Size consistency of a 2-RDM bound: 5 electrons in 4 orbitals of CH₂=CHCH₂···Cl···H with Cl 2.19 Å from C2 and 1.74 Å from H10, far from 4 electrons in 4 orbitals of CrHS₂⁺ with its Cr–S4 bond stretched to 4.75 Å

A. The reacting complex CH₂=CHCH₂···Cl···H, with Cl 2.19 Å from C2 and 1.74 Å from H10, in a straight line. We keep 5 electrons in 4 atom-centred combinations of ROHF/6-31G* orbitals of the doublet, and freeze the other 36. They are 1 = p(Cl→C2), 2 = sp(C2→Cl), 3 = p(Cl), 4 = s(H10).

B. CrHS₂⁺, trigonal planar at the metal, with its Cr–S4 bond stretched from 2.03 to 4.75 Å. Bond lengths in Å: Cr–H 1.65. We keep 4 electrons in 4 localized RHF/def2-SVP orbitals, and freeze the other 52. Filled in the mean field: 5 = d(Cr), 6 = σ(Cr–H). Empty: 7 = sd(Cr), 8 = σ*(Cr–H).

H = Σ h_pq E_pq + ½ Σ (pq|rs)(E_pq E_rs − δ_qr E_ps), where E_pq = a_p†a_q + b_p†b_q, and a and b annihilate up and down electrons. Our bounds are for this finite model, defined by these rounded integrals, with h_pq = h_qp, (pq|rs) = (qp|rs) = (rs|pq) and all others zero. All energies are in millihartree.
h11 = −2091, h22 = −1341, h33 = −2018, h44 = −1433, h55 = −2357, h66 = −1980, h77 = −1926, h88 = −1755, h12 = −162, h14 = 135, h23 = −1, h24 = −26, h34 = −1, h67 = 137, h68 = −185, h78 = 283
(11|11) = 571, (11|22) = 314, (11|33) = 483, (11|44) = 286, (22|22) = 635, (22|33) = 258, (22|44) = 149, (33|33) = 522, (33|44) = 274, (44|44) = 631, (55|55) = 797, (55|66) = 407, (55|77) = 559, (55|88) = 509, (66|66) = 528, (66|77) = 347, (66|88) = 431, (77|77) = 471, (77|88) = 416, (88|88) = 455
(12|12) = 7, (13|13) = 32, (14|14) = 4, (23|23) = 2, (24|24) = 2, (34|34) = 6, (56|56) = 9, (57|57) = 24, (58|58) = 16, (67|67) = 14, (68|68) = 124, (78|78) = 40
(11|12) = 1, (11|13) = 1, (11|14) = 8, (11|24) = 2, (22|12) = −4, (22|14) = 9, (22|24) = −13, (33|12) = −3, (33|13) = 1, (33|14) = 5, (33|24) = 4, (44|12) = −5, (44|14) = −11, (44|24) = −18, (44|34) = 1, (55|67) = −51, (55|68) = 135, (55|78) = −114, (66|67) = −36, (66|68) = −76, (66|78) = −36, (77|67) = −37, (77|68) = 93, (77|78) = −82, (88|67) = −43, (88|68) = 17, (88|78) = −66
(12|24) = 1, (13|23) = −1, (13|34) = −1, (23|34) = 3, (56|58) = 10, (57|58) = −5, (67|68) = −6, (67|78) = 17, (68|78) = −40

A and B are so far apart that they don't interact, but we treat them as one system, with one electron removed, so N = 8. Does the error of a lower bound add over the two, and how cheaply can we bound the energy E of the lowest triplet to within 0.3, using no density matrix that covers a whole molecule? The variational 2-RDM (two-electron reduced density matrix) lower bound, or bootstrap, is a semidefinite program. Its unknowns are the one- and two-body moments (expectation values), and it minimizes ⟨H⟩ under conditions that the true state meets. The moments that it finds, the minimizer, need not be those of any state. They can be taken real, and averaged over spin rotations, the changes of orbitals' signs that leave H unchanged and a common phase of A's orbitals. For an open shell, averaging over rotations makes the program smaller but the bound weaker. We start with the sum rules ⟨N⟩ = 8, ⟨E_pq N⟩ = 8⟨E_pq⟩ and ⟨S²⟩ = 2, and with ⟨O†O⟩ ≥ 0 for every O that removes two electrons (the P condition), adds two (Q) or moves one (G). At each step we try further conditions, going on to larger ones, up to a limit, if none gains much. We shortlist them by their results, and from that list keep the cheapest that meets the target, or else the cheapest that gains at least nine tenths as much as the best.

For orbital 1, say, α1 = a1†a1, β1 = b1†b1, α1′ = 1 − α1, n1 = E11, m1 = 2 − n1, q1 = n1 − 1, S1 is its spin, and z1, s1 and d1 project on zero, single and double occupation. A configuration lists the number of electrons in each orbital. The upper bound comes from a trial state, here the lowest triplet eigenvector, at −11390.706. Its main configurations, with their weights rounded down, are 20201210 32.0%, 10211210 25.6%, 11201210 16.9%, 01211210 7.0%, 20201201 4.5%, 10211201 3.6%. Numbers are computed in floating point unless they are called proved. Proved bounds are rounded outwards. Unproved energies and gains can be off by 1 in their last digit, as we round them so that they add up. Working uses the printed numbers, an expectation value given without working uses the unrounded moments, and a 0 may be a small number rounded.

The best way to share the electrons is A with 4 electrons and spin 0, at −5621.5463, and B with 4 electrons and spin 1, at −5769.1594. On each alone, P, Q and G leave gaps of 0.068 and 3.279, which add up to 3.347. H has no terms that link A and B, so equally good minimizers can differ in the moments that do, and a difference or violation there may cost no energy.

Step 1. P, Q and G give −11396.900, which leaves a gap of 6.194. We show a few of the moments, rounded, in units of 10⁻⁴. We mostly pick ones that differ a lot from the trial state's, or that a test below depends on.
moment | meaning | trial state | minimizer
q4 | excess electrons in s(H10) of A | −5889 | −5608
q5 | excess electrons in d(Cr) of B | 0 | 643
s4 | s(H10) of A singly occupied | 3942 | 4236
s5 | d(Cr) of B singly occupied | 10000 | 9337
q5q7 | excess electrons in d(Cr) of B times excess electrons in sd(Cr) of B | 0 | −680
S5·S8 | spin correlation of d(Cr) of B and σ*(Cr–H) of B | 349 | 471
E86 | an electron from σ(Cr–H) of B to σ*(Cr–H) of B | 1223 | 1279
Against the trial state, the minimizer changes the terms of H that move no electrons by +4.43. Among the others, it saves most on moving an electron from σ(Cr–H) of B to σ*(Cr–H) of B (−6.11), then a pair from σ(Cr–H) of B to σ*(Cr–H) of B (−5.16), then an electron from σ(Cr–H) of B to sd(Cr) of B (−2.05).

From the trial state to the minimizer, A's mean number of electrons goes 4.0000 → 4.0402, its variance 0.0000 → 0.0070 and its squared spin 0.0000 → 0.0300. A's energy changes by −19.849, and B's by +13.655.

At each step we separately build a bound on each molecule's own energy, and may reserve a numbered test for one of them, even if other kinds of test promise more. To find the other numbered tests, we scan thousands of simple inequalities at the minimizer, and pick a few that it breaks, favouring short ones with a large estimated gain.

(1) X = q1 + n2 + q4, the electrons in p(Cl→C2) of A, sp(C2→Cl) of A and s(H10) of A less 2, takes integer values, so X² ≥ X.
⟨X⟩ = ⟨q1 + n2 + q4⟩ = 2729 + 3312 + (−5608) = 433
⟨X²⟩ = ⟨2 + n2 − s1 + 2 d2 − s4 + 2 q1n2 + 2 q1q4 + 2 n2q4⟩ = 20000 + 3312 − 5239 + 2(61) − 4236 + 2(−1031) + 2(−3730) + 2(−2132) = 173
⟨½X(X − 1)⟩ = ½(173) − ½(433) = −130, which is impossible. The trial state gives 1.7.

(2) The spin of d(Cr) of B can couple to σ*(Cr–H) of B only while that holds one electron, and S5·S8 is −¾ in a singlet and ¼ in a triplet. So S5·S8 ≤ ¼ s8.
⟨¼ s8 − S5·S8⟩ = ¼(1217) − 471 ≈ −167, which is impossible. The trial state gives 0.9.

(3) Let F be the part of H on molecule B.
Diagonalizing it for each number of electrons and spin that can occur there, and rounding down to eighths, shows that F is at least: (0, 0) 0, (1, ½) −2357, (2, 0) −3976.25, (2, 1) −4014.625, (3, ½) −5163.5, (3, 3/2) −5106.5, (4, 0) −5764.625, (4, 1) −5769.25, (4, 2) −5576, (5, ½) −5945.625, (5, 3/2) −5850.5, (6, 0) −5714.125, (6, 1) −5666, (7, ½) −4964, (8, 0) −3563.
With X = n5 + n6 + n7 + n8 − 4, it follows that F ≥ L = −5769.5 − 606 X. This is a subsystem constraint.
As plain numbers, the minimizer has ⟨F⟩ = −5755.5 and ⟨X⟩ = −0.0402, so ⟨F − L⟩ = −5755.5 + 5769.5 + 606(−0.0402) ≈ −10.36, which is impossible. The trial state gives 0.34.

Erdahl's T1 condition is ⟨O†O + OO†⟩ ≥ 0 for any sum O of products of three annihilators. The three-body terms cancel. T2 is like T1, but for products of a creator followed by two annihilators. T2′ extends T2 by letting each of its two squares add its own single annihilators, on any of the same orbitals, to O. Braces limit O to some orbitals. Three sets in braces give the orbitals for each of O's three factors. We can ask that a few orbitals have a positive reduced density matrix, with only the electron numbers and spins that the other orbitals can complete. Its higher moments are new unknowns, shared with any other condition on those orbitals. A triangle inequality says that the probabilities of an occupation pattern on three spin orbitals and of its opposite have a nonnegative sum.
A condition's cost is its number of Lagrange multipliers: one for an equation or inequality, and r(r + 1)/2 for each spin block with r rows, which makes 6304 for P, Q and G. Its least eigenvalue is that of its matrix at the current minimizer, in the moments' units, with a row for each distinct product of operators. Its gain is the rise in the bound when we add it and solve again. A density matrix has a row for each allowed state. Higher moments are chosen to make the least eigenvalue as large as possible, even where kept conditions share them.
We usually include T1 or T2 on one whole molecule, drawn at random. To search for good orbitals for another condition, we estimate the gains of many choices, solve with up to three of the most promising, and list the best. Other candidates may just take the orbitals of a numbered test. In all we solve with 15 conditions, and list 11.
condition | cost | least eigenvalue | gain
(3) alone | 1 | – | 4.721
(1) alone | 1 | – | 0.587
density matrix of {5,8} | 15 | −83 | 0.504
T1 on {1,2,4} | 37 | −83 | 1.817
(2) for every choice of orbitals | 56 | – | 0.486
(1) for every choice of orbitals | 56 | – | 0.595
T2′ on {5,8} | 81 | −82 | 0.114
T2 on {6,7,8}†{5}{6,7,8} | 216 | −251 | 1.218
T1 on {2,5}{1,4,6}{2,4,8} | 587 | −149 | 1.563
all triangle inequalities | 1120 | −47 | 0.738
T2 on {5,6,7,8} | 2380 | −293 | 2.559
We keep (3) alone, and the gap falls to 1.473.

Step 2.
moment | meaning | trial state | minimizer
s5 | d(Cr) of B singly occupied | 10000 | 9298
q1m3 | excess electrons in p(Cl→C2) of A times holes in p(Cl) of A | 4 | 187
q5q7 | excess electrons in d(Cr) of B times excess electrons in sd(Cr) of B | 0 | −671
S5·S8 | spin correlation of d(Cr) of B and σ*(Cr–H) of B | 349 | 430
E86² | a pair from σ(Cr–H) of B to σ*(Cr–H) of B | −2965 | −3297

A's mean number of electrons goes 4.0000 → 3.9826, its variance 0.0000 → 0.0014 and its squared spin 0.0000 → 0.0363. A's energy changes by +9.4014, and B's by −10.8747.

(4) X = q5 + q7 + n8 − m6, the electrons in molecule B less 4, takes integer values, so X² ≥ X.
⟨X⟩ = ⟨q5 + q7 + n8 − m6⟩ = 686 + (−1519) + 1943 − 936 = 174
⟨X²⟩ = ⟨2 + m6 + n8 − s5 + 2 z6 − s7 + 2 d8 − 2 q5m6 + 2 q5q7 + 2 q5n8 − 2 m6q7 − 2 m6n8 + 2 q7n8⟩ = 20000 + 936 + 1943 − 9298 + 2(355) − 8194 + 2(361) − 2(39) + 2(−671) + 2(−21) − 2(34) − 2(1555) + 2(−1081) = 17
⟨½X(X − 1)⟩ = ½(17) − ½(174) = −78.5, which is impossible. The trial state gives 0.

(5) An odd number of electrons in p(Cl→C2) of A, sp(C2→Cl) of A and s(H10) of A leaves a net spin. With Y = q1 + n2 − 2 m3 + q4 + 1 and T = S1 + S2 + S4, Y + 2Tz is odd, so its square is at least 1, and averaging over rotations gives 3Y² + 4T² ≥ 3.
⟨Y²⟩ = ⟨3 + 2 q1 + 3 n2 + 2 q4 − s1 + 2 d2 + 8 z3 − s4 + 2 q1n2 − 4 q1m3 + 2 q1q4 − 4 n2m3 + 2 n2q4 − 4 m3q4⟩ = 30000 + 2(2911) + 3(3106) + 2(−5885) − 5131 + 2(66) + 8(5) − 3947 + 2(−935) − 4(187) + 2(−3854) − 4(184) + 2(−2161) − 4(−93) = 9452
⟨T²⟩ = ⟨¾ s1 + ¾ s2 + ¾ s4 + 2 S1·S2 + 2 S1·S4 + 2 S2·S4⟩ = ¾(5131) + ¾(2973) + ¾(3947) + 2(−1581) + 2(−2286) + 2(−625) ≈ 54
⟨3Y² + 4T² − 3⟩ = 3(9452) + 4(54) − 30000 = −1428, which is impossible. The trial state gives 0.

(6) While σ*(Cr–H) of B holds one electron, the other orbitals have spin ½ or 3/2, to make 1 in all. Then S8·S = ½(S² + S8² − (S − S8)²) is 1 or −½. So S8·S ≤ s8.
⟨S8·S⟩ = ⟨¾ s8 + S1·S8 + S2·S8 + S3·S8 + S4·S8 + S5·S8 + S6·S8 + S7·S8⟩ = ¾(1221) + 1 + 5 + 37 + 23 + 430 + (−86) + 106 ≈ 1432
⟨s8 − S8·S⟩ = 1221 − 1432 = −211, which is impossible. The trial state gives 23.2.

Doublet or quartet limits O to that spin.
We solve with 15 conditions, and list 11.
condition | cost | least eigenvalue | gain
(6) alone | 1 | – | 0.023
(5) alone | 1 | – | 0.805
(4) alone | 1 | – | 0.768
(6) for every choice of orbitals | 8 | – | 0.062
doublet T2 on {6,7,8}†{5}{6,7,8} | 171 | −212 | 0.219
T2′ on {1,2,4} | 606 | −33 | 0.772
quartet T1 on {1,2,3,4,6,7,8} | 630 | −21 | 0.330
T1 on {1,7}{3,6}{2,3,4,6,8} | 633 | −70 | 0.611
all triangle inequalities | 1120 | −31 | 0.037
T2 on {5,6,7,8} | 2380 | −243 | 0.646
T2 on {1,2,3,4} | 2380 | −41 | 0.805
We keep (5) alone, and the gap falls to 0.668.

Step 3. The unit is now 10⁻⁵.
moment | meaning | trial state | minimizer
q4 | excess electrons in s(H10) of A | −58888 | −58715
q5 | excess electrons in d(Cr) of B | 0 | 3526
s5 | d(Cr) of B singly occupied | 100000 | 96227
S1·S2 | spin correlation of p(Cl→C2) of A and sp(C2→Cl) of A | −15350 | −15614
E86² | a pair from σ(Cr–H) of B to σ*(Cr–H) of B | −29650 | −36926

A's mean number of electrons goes 4.0000 → 3.9973, its variance 0.0000 → 0.0016 and its squared spin 0.0000 → 0.0107. A's energy changes by +1.334, and B's by −2.002.

(7) An odd number of electrons in p(Cl→C2) of A, sp(C2→Cl) of A and s(H10) of A leaves a net spin. With Y = q1 + n2 + q4 − 1 and T = S1 + S2 + S4, Y + 2Tz is odd, so 3Y² + 4T² ≥ 3.
⟨Y²⟩ = ⟨3 − 2 q1 − n2 − 2 q4 − s1 + 2 d2 − s4 + 2 q1n2 + 2 q1q4 + 2 n2q4⟩ = 300000 − 2(28520) − 30890 − 2(−58715) − 51481 + 2(676) − 39622 + 2(−9819) + 2(−38515) + 2(−21895) = 99291
⟨T²⟩ = ⟨¾ s1 + ¾ s2 + ¾ s4 + 2 S1·S2 + 2 S1·S4 + 2 S2·S4⟩ = ¾(51481) + ¾(29538) + ¾(39622) + 2(−15614) + 2(−23067) + 2(−6352) ≈ 415
⟨3Y² + 4T² − 3⟩ = 3(99291) + 4(415) − 300000 = −467, which is impossible. The trial state gives 0.

(8) This tests the amplitude for moving an electron from s(H10) of A to sp(C2→Cl) of A with the T2 operators u = b4†a1a2 and v = b4†a1a4, writing (u,v) for ⟨u†v + vu†⟩.
(u,u) = ⟨α1α2β4′ + α1′α2′β4⟩ = ⟨¼ − ¼ q1 + ¼ q4 + ¼ q1n2 − ¼ q1q4 − ¼ n2q4 + ⅓ S1·S2 + ⅓ S1·S4 + ⅓ S2·S4⟩ = 25000 − ¼(28520) + ¼(−58715) + ¼(−9819) − ¼(−38515) − ¼(−21895) + ⅓(−15614) + ⅓(−23067) + ⅓(−6352) = 828
(v,v) = ⟨α1α4β4′ + α1′α4′β4⟩ = ⟨½ s4 + ⅔ S1·S4⟩ = ½(39622) + ⅔(−23067) = 4433
(u,v) = ⟨a2†a4α1 − a2†a4β4⟩ = ⟨−⅓ E24 + ½ E24m4 + ⅙ E24q1 − ⅙ E14E21⟩ = −⅓(−32176) + ½(−28423) + ⅙(7322) − ⅙(−25378) ≈ 1964
For O = 7u − 3v, (O,O) = 49(828) + 9(4433) − 42(1964) = −2019, which is impossible. The trial state gives 386.

We solve with 13 conditions, and list 9.
condition | cost | least eigenvalue | gain
(7) alone | 1 | – | 0.014
T2′ on {7,8} | 81 | −1573 | 0.000
density matrix of {1,2,4} | 105 | −8.6 | 0.268
T1 on {1,2,3,4} | 220 | −174 | 0.319
T1 on {5,6,7,8} | 220 | −2032 | 0.000
T2 on {1,2,4}†{1,4}{1,2,4} | 345 | −92 | 0.140
T2 on {1,2,4} | 423 | −93 | 0.150
quartet T1 on {1,2,3,4,5,6,7} | 630 | −116 | 0.168
T2 on {1,2,3,4} | 2380 | −164 | 0.242
We keep T1 on {1,2,3,4}, and the gap falls to 0.349.

Step 4. The unit is now 10⁻⁴.
moment | meaning | trial state | minimizer
q5 | excess electrons in d(Cr) of B | 0 | 353
s5 | d(Cr) of B singly occupied | 10000 | 9618
m6n8 | holes in σ(Cr–H) of B times electrons in σ*(Cr–H) of B | 1274 | 2022
S5·S8 | spin correlation of d(Cr) of B and σ*(Cr–H) of B | 349 | 455
E86² | a pair from σ(Cr–H) of B to σ*(Cr–H) of B | −2965 | −3736
Against the trial state, the minimizer changes the terms of H that move no electrons by +10.78. Among the others, it saves most on moving a pair from σ(Cr–H) of B to σ*(Cr–H) of B (−9.56), then an electron from σ(Cr–H) of B to σ*(Cr–H) of B (−5.86).

A's mean number of electrons goes 4.0000 → 3.9999, its variance 0.0000 → 0.0000 and its squared spin 0.0000 → 0.0002. A's energy changes by +0.0615, and B's by −0.4103.

(9) This tests the spins and occupations of d(Cr) of B, σ(Cr–H) of B and σ*(Cr–H) of B with the T2 operators u = a5†a6a8 and v = b5†a6b8.
(u,u) = ⟨α5′α6α8 + α5α6′α8′⟩ = ⟨¼ m6 + ¼ n8 + ¼ q5m6 − ¼ q5n8 − ¼ m6n8 − ⅓ S5·S6 − ⅓ S5·S8 + ⅓ S6·S8⟩ = ¼(1301) + ¼(2169) + ¼(51) − ¼(−9) − ¼(2022) − ⅓(35) − ⅓(455) + ⅓(−118) ≈ 174
(v,v) = ⟨β5′α6β8 + β5α6′β8′⟩ = ⟨¼ m6 + ¼ n8 + ¼ q5m6 − ¼ q5n8 − ¼ m6n8 + ⅓ S5·S6 − ⅓ S5·S8 − ⅓ S6·S8⟩ = ¼(1301) + ¼(2169) + ¼(51) − ¼(−9) − ¼(2022) + ⅓(35) − ⅓(455) − ⅓(−118) ≈ 276
(u,v) = ⟨a5†b8†b5a8⟩ = ⟨−⅔ S5·S8⟩ = −⅔(455) ≈ −303
For O = u + v, (O,O) = 174 + 276 + 2(−303) = −156, which is impossible. The trial state gives 16.6.

We solve with 27 conditions, and list 12. From a long list like this one we also drop some at random, but never the best of all.
condition | cost | least eigenvalue | gain
(9) with any coefficients | 3 | −82 | 0.000
T2′ on {7,8} | 81 | −161 | 0.000
density matrix of {5,6,8} | 105 | −19 | 0.000
T1 on {5,6,7,8} | 220 | −204 | 0.000
density matrices of {1,7,8}, {5,6,8}, {5,7,8} and {6,7,8} | 420 | −22 | 0.000
density matrix of {3,6,7,8} | 943 | −5.6 | 0.000
all triangle inequalities | 1120 | −17 | 0.000
T2 on {5,6,7,8}†{6,8}{5,6,7,8} | 1386 | −250 | 0.000
quartet T2 on {1,2,3,5,6,7,8}†{2,5,6,7,8}{3,5,6,7,8} | 5565 | −92 | 0.000
T1 on {1,2,3,5,6,7,8} | 6958 | −204 | 0.000
T2′ on {3,5,6,7,8}†{6,7,8}{3,5,6,7} | 7140 | −231 | 0.242
all of T1 | 15792 | −204 | 0.000
We keep T2′ on {3,5,6,7,8}†{6,7,8}{3,5,6,7}, and the gap falls to 0.107.

In place of our additions, the density matrices of {1,2,3,4} and {5,6,7,8} would treat each molecule exactly, cost 1886 and leave 0.000. Since H conserves A's number of electrons, we could also fix it with further sum rules, and take the least of the bounds for all possible numbers. For those nearest the trial state's, P, Q and G alone then give −10882.588 for 3, −11394.282 for 4 and −11134.828 for 5.

Our four additions cost 7362, and meet the target. Leaving out each addition in turn would lose 0.000, 0.000, 0.417 and 0.242. So (3), the costliest that the target can spare, could now be dropped, which would save 1 and leave a gap of 0.107. For comparison, P, Q and G would leave 1.241 with all of T1 at a cost of 15792, or 0.023 with all of T2′ at a cost of 164856.

For the member of the multiplet with Sz = S, which S₊ annihilates, instead of the average over rotations, P, Q and G alone would cost 18200 and leave an energy gap of 1.421.

For the conditions that we kept, the Lagrange multipliers write H as a constant plus terms with nonnegative expectation values (a sum-of-squares certificate, too long to print). Rounding them and the trial state, checking in exact arithmetic and rounding the result outwards proves −11390.814 ≤ E ≤ −11390.705.
Evaluating the certificate in the trial state shows where the remaining gap is, rounded so as to add up: 0.004 in P, 0.020 in Q, 0.019 in G, 0.002 in T1 on {1,2,3,4} and 0.062 in T2′ on {3,5,6,7,8}†{6,7,8}{3,5,6,7}. The other conditions have under 0.001 each.